A biaxial molecular magnet of spin 7/2 in a field along its medium axis: bounds from sums of squares

A giant spin has the anisotropy D S_z² + E′(S_x² − S_y²), with D = 1 and E′ = 0.1, so that y is its easy axis and z its hard one. The Zeeman field is (8, 0, 0). On the 8 states of S = 7/2, with [S_x, S_y] = iS_z,
H = 0.1 S_x² − 0.1 S_y² + S_z² − 8 S_x.
Bound the lowest eigenvalue E.

Bounds are rounded outwards (lower ones down, upper ones up). Gaps and percentages come from the printed numbers, unless stated otherwise.

A coherent state along the unit vector n has ⟨S_x²⟩ = 10.5 n_x² + 1.75, so ⟨H⟩ = 1.05 n_x² − 1.05 n_y² + 10.5 n_z² − 28 n_x + 1.75. At n = (1, 0, 0), E ≤ −25.200. At the unrounded minimum the curvatures of ⟨H⟩/S are 6.800 and 13.40, so harmonic fluctuations would lower its −25.2000 by (√13.40 − √6.800)²/4, to −25.4772 (uncertified). With m the projection on the unrounded best n, the states m = 5/2 and 3/2 lie 10.1 and 19.5 above m = 7/2, and |⟨7/2|H|3/2⟩| ≈ 2.52. Mixing m ≥ 3/2 gives E ≤ −25.5205 and m ≥ −1/2 gives E ≤ −25.5286.

Berezin–Lieb. H is an integral over coherent-state projectors, which resolve the identity, of a function found by S_x → 4.5 n_x and S_x² → 4.5·5 n_x² − 2.25. So E is at least that function's minimum on the sphere. The function is 2.25 n_x² − 2.25 n_y² + 22.5 n_z² − 36 n_x − 2.25. Adding 15.75 (n² − 1) and completing squares, E ≥ −2.25 − 15.75 − 18²/18 ≥ −36.000.

Real squares. Adding 0.9 times the Casimir S_x² + S_y² + S_z² = 15.75 gives H + 14.175 = S_x² + 0.8 S_y² + 1.9 S_z² − 8 S_x. Completing each square, E ≥ −14.175 − 4² ≥ −30.175. Equality would need the sharp values S_x = 4, S_y = 0 and S_z = 0, against ΔS_y ΔS_z ≥ |⟨S_x⟩|/2 = 2.

Complex squares are positive too, and bring in the commutators:
A = 0.98 S_x − 3.395, A†A = 0.9604 S_x² − 6.6542 S_x + 11.526025,
B = 1.88 S_z − 1.21 iS_y, B†B = 1.4641 S_y² + 3.5344 S_z² − 2.2748 S_x.
With 0.88 times the Casimir,
H + 13.86 = 0.98 S_x² + 0.78 S_y² + 1.88 S_z² − 8 S_x = A†A/0.98 + B†B/1.88 + r S_y² − 3.395²/0.98,
where r = 0.78 − 1.21²/1.88 ≈ 0.0012 > 0. So E ≥ −13.86 − 3.395²/0.98 ≥ −25.622.

Diagonalization gives E ≤ −25.528666, which is about 0.329 below the best coherent state's −25.2000. Gaps are shares of that 0.329. The ground state's unrounded moments give ⟨A†A/0.98⟩ ≈ 0.068, ⟨B†B/1.88⟩ ≈ 0.022 and ⟨r S_y²⟩ ≈ 0.0030. The harmonic estimate is too high by 16%. The best sums of squares of polynomials of degree d in the spin give these bounds, beside the (uncertified) moments of their dual solutions. Each row has its own certificate, which isn't printed, so d = 1 can beat the rounded squares above.
d | operators | E ≥ | gap | ⟨S_x²⟩ | ⟨S_y²⟩ | ⟨S_z²⟩ | ⟨S_x⟩ | time
1 | 4 | −25.617919 | 27% | 11.95 | 2.68 | 1.11 | 3.46 | 20 ms
2 | 9 | −25.528668 | 0.00061% | 12.08 | 2.44 | 1.23 | 3.47 | 40 ms
exact | – | −25.528667 | – | 12.08 | 2.44 | 1.23 | 3.47 | –

For other spins, with the linear terms multiplied by S/3.5, the energy, that scale and each method's gap are below. The row S = 7/2 uses the figures above, and the others unrounded ones.
S | E ≤ | scale | Berezin–Lieb | real squares | d = 1 | d = 2
7/2 | −25.528 | 0.329 | 3183% | 1412% | 27% | 0.00061%
7 | −104.646 | 0.696 | 2952% | 1363% | 13% | ≤0.01%
14 | −423.531 | 1.43 | 2845% | 1341% | 6.3% | ≤0.01%